Torsional levels of glyoxylic acid

Let φ be the O(terminal)–C–C–O dihedral angle of glyoxylic acid (SMILES O=CC(=O)O), with the dihedral O–C–O–H near 0°. In cm⁻¹, on 2π-periodic functions,

H = −(d/dφ)F(d/dφ) + V, F = 2.35 − 0.03 cos φ + 0.24 cos 2φ,
V = 686 + 201 cos φ − 503 cos 2φ − 12 cos 3φ + 6 cos 4φ.

V was fitted to MP2/def2-TZVPP energies along a relaxed scan (rms error 2 cm⁻¹), and F to the inverse reduced moment of inertia; the rounded numbers define H. Let E₀ < E₁ < … be the levels whose states are even in φ. Bound the ground level E₀ and the spacings above it, and find what they prove about the shape of glyoxylic acid. All claims are about this model, not about experiment.

Bounds, including derived ones, the tabulated min U and any figure marked "at least", are rounded outwards (lower ones down, upper ones up). Percentages come from the printed numbers.

Between 0° and 180°, V peaks at 84° (1208.3). The well at 0° has V = 378.000 and V″ = 1823.00, so its harmonic quantum is √(2·2.56000·1823.00) = 96.611 and its harmonic ground level 426.306. The well at 180° has V = 0.000 and V″ = 2009.00, so its harmonic quantum is √(2·2.62000·2009.00) = 102.602 and its harmonic ground level 51.301.

For any S(φ), Barta's inequality with exp S gives E₀ ≥ min U, where U = V − (FS′)′ − FS′². A cosine series S makes U a polynomial in cos φ, whose minimum is checked by Sturm's theorem.

S = −19.2 cos φ gives U ≈ 274.966 + 160.949 cos φ − 113.509 cos 2φ − 21.677 cos 3φ + 28.118 cos 4φ, with the minima 329 at 0° and 50.107 at 171°.

S = −22.62 cos φ − 0.846 cos 2φ gives a U with the minima 50.703 at 57° and 50.332 at 171°.

S = −22.893238 cos φ − 0.630616 cos 2φ + 0.123196 cos 3φ gives a U with the minima 50.46652 at 73°, 50.46649 at 164° and 50.46647 at 180°.

cosines in S | best min U found | distance to the upper bound 50.468215, relative to the zero-point energy 50.5 | time
1 | 50.10 | 0.73% | 80 ms
2 | 50.33 | 0.27% | 100 ms
3 | 50.4664 | 0.0036% | 200 ms
4 | 50.468210 | 9.9×10⁻⁶% | 300 ms

Excited levels need another argument. Keep cos mφ for m ≤ M. Within the omitted waves H ≥ 2.1m², and only the first 4 of them couple back, so a finite matrix bounds every level from below. That floor passes E₂ only from m ≈ √(425.3/2.1) = 14.2. The upper ends are Ritz values, and the results after this table use M = 28. Rows that would repeat the one above are left out.

M | E₀ | E₂ | time
4 | [−110, 95] | [102, 642] | 5 ms
8 | [7, 54] | [141, 428] | 7 ms
12 | [50.35, 50.51] | [277, 426] | 10 ms
16 | [50.46806, 50.46833] | [425.3209, 425.3220] | 10 ms
20 | [50.468214, 50.468215] | [425.321941, 425.321942] | 20 ms

In this table Barta's bound with 4 cosines is passed at M = 20. The lowest harmonic level, 51.301, is too high by at least 0.83.

With E₁ in [248.4130, 248.4131], the spacing E₁ − E₀ is 197.94 to 197.95. The same truncation works in the other sector, where the bounds are subtracted before rounding. Among sin mφ, the lowest level is 100.21 to 100.22 above E₀. E₀ is about 1157.8 below the lowest peak, at 84°.

Which levels belong to the well at 0°? A Ritz vector's residual, over the certified distance to the neighbouring levels, bounds the error in any probability (Davis–Kahan), here by 6×10⁻⁸. The weights from 0° to 84°, with its symmetric images, are:

level | energy | weight
E₀ | [50.468214, 50.468215] | ≤ 0.001
E₁ | [248.4130, 248.4131] | ≤ 0.001
E₂ | [425.321941, 425.321942] | ≥ 0.999

So E₂ is the first of these levels to lie mostly in that range, and it is below the well's rim, 1208.3. That conformer of glyoxylic acid is 374.85 to 374.86 cm⁻¹ above the ground level. Against the well at 180°, the minima alone would say 378.00, and the harmonic levels 375.01.

Gaps and ratios use the printed bounds unless stated. Intermediate decimals and uncertified values are each rounded from full precision, but the harmonic levels and the differences between wells use the printed ones.